Ground-state phase diagram of the hard-core lattice gas on the stuffed honeycomb lattice

The infinite stuffed honeycomb lattice consists of the integer points (x, y), of type A where x − y is divisible by 3 and B elsewhere, with metric R² = x² + xy + y². Each site has an occupation n = 0 or 1, and H = Σ V nᵢnⱼ − Σ μ nᵢ, counting each pair once, with couplings labelled by symmetry class. No two particles may form a pair of class 1 or 1′.

class | R² | example | pairs per site
1 | 1 | (0,0) to (1,0), A–B | 2
1′ | 1 | (1,0) to (0,1), B–B | 1
2 | 3 | (2,0) to (0,1), B–B | 2
2′ | 3 | (0,0) to (1,1), A–A | 1

Bound the ground-state energy per site, E₀, for all real V₂, V₂′, μ_A and μ_B.

With spatial averages θ = ⟨n⟩ and P = ⟨nᵢnⱼ⟩, the energy per site is E = −(1/3)μ_A θ_A − (2/3)μ_B θ_B + 2V₂P₂ + V₂′P₂′. An inequality that holds in every state of a small cluster can be averaged over all the cluster's symmetry images. That makes it a linear constraint on these moments in any configuration, periodic or not. Below, a, b, c, … are the values on a cluster's sites, in order, and brackets give the classes of their pairs.

On the pair a (2,0), b (0,1) [types BB; in class 2], L₁ = ⟨b(1−a)⟩ = θ_B − P₂ ≥ 0.
On (0,0), (1,1) [types AA; in class 2′], L₂ = ⟨b(1−a)⟩ = θ_A − P₂′ ≥ 0.
On the rhombus a (0,0), b (1,0), c (0,1), d (1,1) [types ABBA; ab, ac, bc, bd, cd excluded; ad in class 2′], the integer N = a+b+c+d has ⟨N⟩ = 2θ_A + 2θ_B and ⟨N²⟩ = 2θ_A + 2θ_B + 2P₂′, so (N−1)(N−2) ≥ 0 gives L₃ = 1 − 2θ_A − 2θ_B + P₂′ ≥ 0.
On the rhombus a (0,0), b (1,0), c (−1,1), d (0,1) [types ABBB; ab, ac, ad, bd, cd excluded; bc in 2], N = a+b+c+d has ⟨N⟩ = θ_A + 3θ_B and ⟨N²⟩ = θ_A + 3θ_B + 2P₂, so (N−1)(N−2) ≥ 0 gives L₄ = 1 − θ_A − 3θ_B + P₂ ≥ 0.
On (0,0), (2,0), (0,1) [types ABB; ac excluded; bc in 2; ab in a further class 3, with R² = 4], (a−b+c)(a−b+c−1) ≥ 0 gives θ_B − P₂ − P₃ ≥ 0. On a (2,−1), b (0,0), c (1,0), d (0,1), e (1,1) [types AABBA; ac, bc, bd, cd, ce, de excluded; ab, ae, be in 2′; ad in 3], N = a+b+c+d+e has ⟨N⟩ = 3θ_A + 2θ_B and ⟨N²⟩ = 3θ_A + 2θ_B + 6P₂′ + 2P₃, so (N−1)(N−2) ≥ 0 gives 1 − 3θ_A − 2θ_B + 3P₂′ + P₃ ≥ 0. Adding these two cancels P₃ and leaves L₅ = 1 − 3θ_A − θ_B − P₂ + 3P₂′ ≥ 0.
On (0,0), (2,0), (1,1) [types ABA; bc excluded; ac in 2′; ab in 3], (b+c−a)(b+c−a−1) ≥ 0 gives θ_A − P₂′ − P₃ ≥ 0. On a (1,−1), b (0,0), c (1,0), d (2,0), e (0,1) [types BABBB; ab, ac, bc, be, cd, ce excluded; ad, ae, de in 2; bd in 3], N = a+b+c+d+e has ⟨N⟩ = θ_A + 4θ_B and ⟨N²⟩ = θ_A + 4θ_B + 6P₂ + 2P₃, so (N−1)(N−2) ≥ 0 gives 1 − θ_A − 4θ_B + 3P₂ + P₃ ≥ 0. Adding these two cancels P₃ and leaves L₆ = 1 − 4θ_B + 3P₂ − P₂′ ≥ 0.
On a (2,−2), b (0,−1), c (1,−1), d (2,−1), e (3,−1), f (0,0), g (1,0), k (2,0), l (−1,1), m (0,1), o (1,1), p (2,1), r (0,2) [types BBBABABBBBABB], add these lines, whose means follow the arrows:
  −(d + f + o) → −3θ_A
  −(a + b + e + l + p + r) − 3(c + k + m) − 5g → −20θ_B
  ab + ag + bg + ck + cm + eg + ep + gl + gp + gr + km + lr − (ae + bl + pr) → 9P₂
  −(df + do + fo) → −3P₂′
Over 262 allowed states the least sum is −6, so L₇ = 6 − 3θ_A − 20θ_B + 9P₂ − 3P₂′ ≥ 0.
On a (2,−2), b (3,−2), c (0,−1), d (1,−1), e (3,−1), f (4,−1), g (−1,0), k (1,0), l (2,0), m (4,0), o (−1,1), p (0,1), r (2,1), s (3,1), t (−2,2), u (0,2), v (1,2), w (3,2), β (−2,3), γ (−1,3), ζ (1,3), η (2,3), κ (−1,4), ξ (0,4) [types BBBBBBBBBBBBBBBBBBBBBBBB], add:
  −2(a + b + c + f + g + m + t + w + β + η + κ + ξ) − 4(d + e + o + s + γ + ζ) − 7(k + l + p + r + u + v) → −90θ_B
  ac + ak + bf + bl + ck + dl + dp + ek + er + fl + gp + gt + ko + kr + ku + lp + ls + lv + mr + mw + ou + pt + pv + pγ + ru + rw + rζ + sv + uβ + uζ + uκ + vγ + vη + vξ + βκ + ηξ → 36P₂
Over 62,507 allowed states the least sum is −28, so L₈ = 14 − 45θ_B + 18P₂ ≥ 0.

These, with the obvious P₂ ≥ 0 and P₂′ ≥ 0, enclose a polytope with 13 vertices. As E is linear, its least value at a vertex bounds E₀ from below.

vertex | k with Lₖ = 0 | θ_A | θ_B | P₂ | P₂′ | E
I | 1, 2, 3, 4, 6, 7 | 1 | 0 | 0 | 1 | (3V₂′ − μ_A)/3
II | 1, 2, 3, 4, 5 | 0 | 1/2 | 1/2 | 0 | (3V₂ − μ_B)/3
III | 1, 2 | 0 | 0 | 0 | 0 | 0
IV | 1, 3, 5 | 2/3 | 0 | 0 | 1/3 | (3V₂′ − 2μ_A)/9
V | 1, 5 | 1/3 | 0 | 0 | 0 | −μ_A/9
VI | 3, 4, 5, 6 | 1/4 | 1/4 | 0 | 0 | (−μ_A − 2μ_B)/12
VII | 2, 6 | 0 | 1/4 | 0 | 0 | −μ_B/6
VIII | 2, 6, 7 | 0 | 3/8 | 1/6 | 0 | (4V₂ − 3μ_B)/12
IX | 4, 6, 7 | 1/9 | 1/3 | 1/9 | 0 | (6V₂ − μ_A − 6μ_B)/27
X | 2, 7, 8 | 0 | 2/5 | 2/9 | 0 | (20V₂ − 12μ_B)/45
XI | 4, 7, 8 | 1/72 | 5/12 | 19/72 | 0 | (114V₂ − μ_A − 60μ_B)/216
XII | 2, 4, 7, 8 | 1/99 | 14/33 | 28/99 | 1/99 | (168V₂ + 3V₂′ − μ_A − 84μ_B)/297
XIII | 2, 4, 8 | 0 | 4/9 | 1/3 | 0 | (18V₂ − 8μ_B)/27

Periodic structures realize these:
I: particles on type A and vacancies on type B.
II: particles only where x − y ≡ 1 mod 3 (3-site cell).
III: the empty lattice.
IV: particles only at (0,0), (2,2), with periods (3,0), (0,3) (9-site √3×√3 cell).
V: particles only at (0,0), with periods (3,0), (0,3) (9-site √3×√3 cell).
VI: particles only at (0,0), (2,0), (0,2), with periods (2,2), (−2,4) (12-site 2×2 cell).
VII: particles only at (0,1), (2,1), with periods (2,2), (−2,4) (12-site 2×2 cell).
VIII: particles only where 2x − 5y ≡ 1, 2, 5, 13, 16, 17 mod 24 (24-site cell).
IX: particles only at (0,0), (2,0), (3,1), (5,1), (0,2), (1,3), (1,5), with periods (3,3), (−3,6) (27-site 3×3 cell).
X: particles only where 7x − y ≡ 1, 4, 10, 14, 16, 20, 26, 29, 31, 35, 40, 44 mod 45 (45-site cell).

No structure was found for XI, XII or XIII, so the bounds do not meet everywhere. At μ_A = −6, μ_B = 144, V₂ = 19, V₂′ = 0, for example, XIII and X give −30 ≤ E₀ ≤ −1348/45, a gap of 0.14% of the range of the realized vertices' energies, −1348/45 to 2. A realized vertex is a ground state wherever no adjacent vertex (in brackets) is lower, for example:
VIII: 12V₂′ + 3μ_B ≥ 4V₂ + 4μ_A (I), μ_B ≥ 4V₂ (VII), 3μ_B ≥ 12V₂ + 4μ_A (IX), 20V₂ ≥ 3μ_B (X).
IX: 27V₂′ + 6μ_B ≥ 6V₂ + 8μ_A (I), 6μ_B ≥ 24V₂ + 5μ_A (VI), 12V₂ + 4μ_A ≥ 3μ_B (VIII), 66V₂ + 7μ_A ≥ 12μ_B (XI).
X: 3μ_B ≥ 20V₂ (VIII), 90V₂ ≥ 5μ_A + 12μ_B (XI), 180V₂ + 15V₂′ ≥ 5μ_A + 24μ_B (XII), 15V₂ ≥ 2μ_B (XIII).

The last table starts from the box in which each moment has its own range, and admits the Lₖ by cluster size. It counts the region's vertices and those that a structure realizes. The searches whose results were kept took 1 s.

inequalities | vertices | realized | relative volume
none | 16 | 2 | 258
up to 2 sites | 9 | 2 | 64.6
up to 4 sites | 6 | 4 | 1.12
up to 5 sites | 8 | 7 | 1.001
up to 13 sites | 10 | 9 | 1.000001
up to 24 sites | 13 | 10 | 1.000000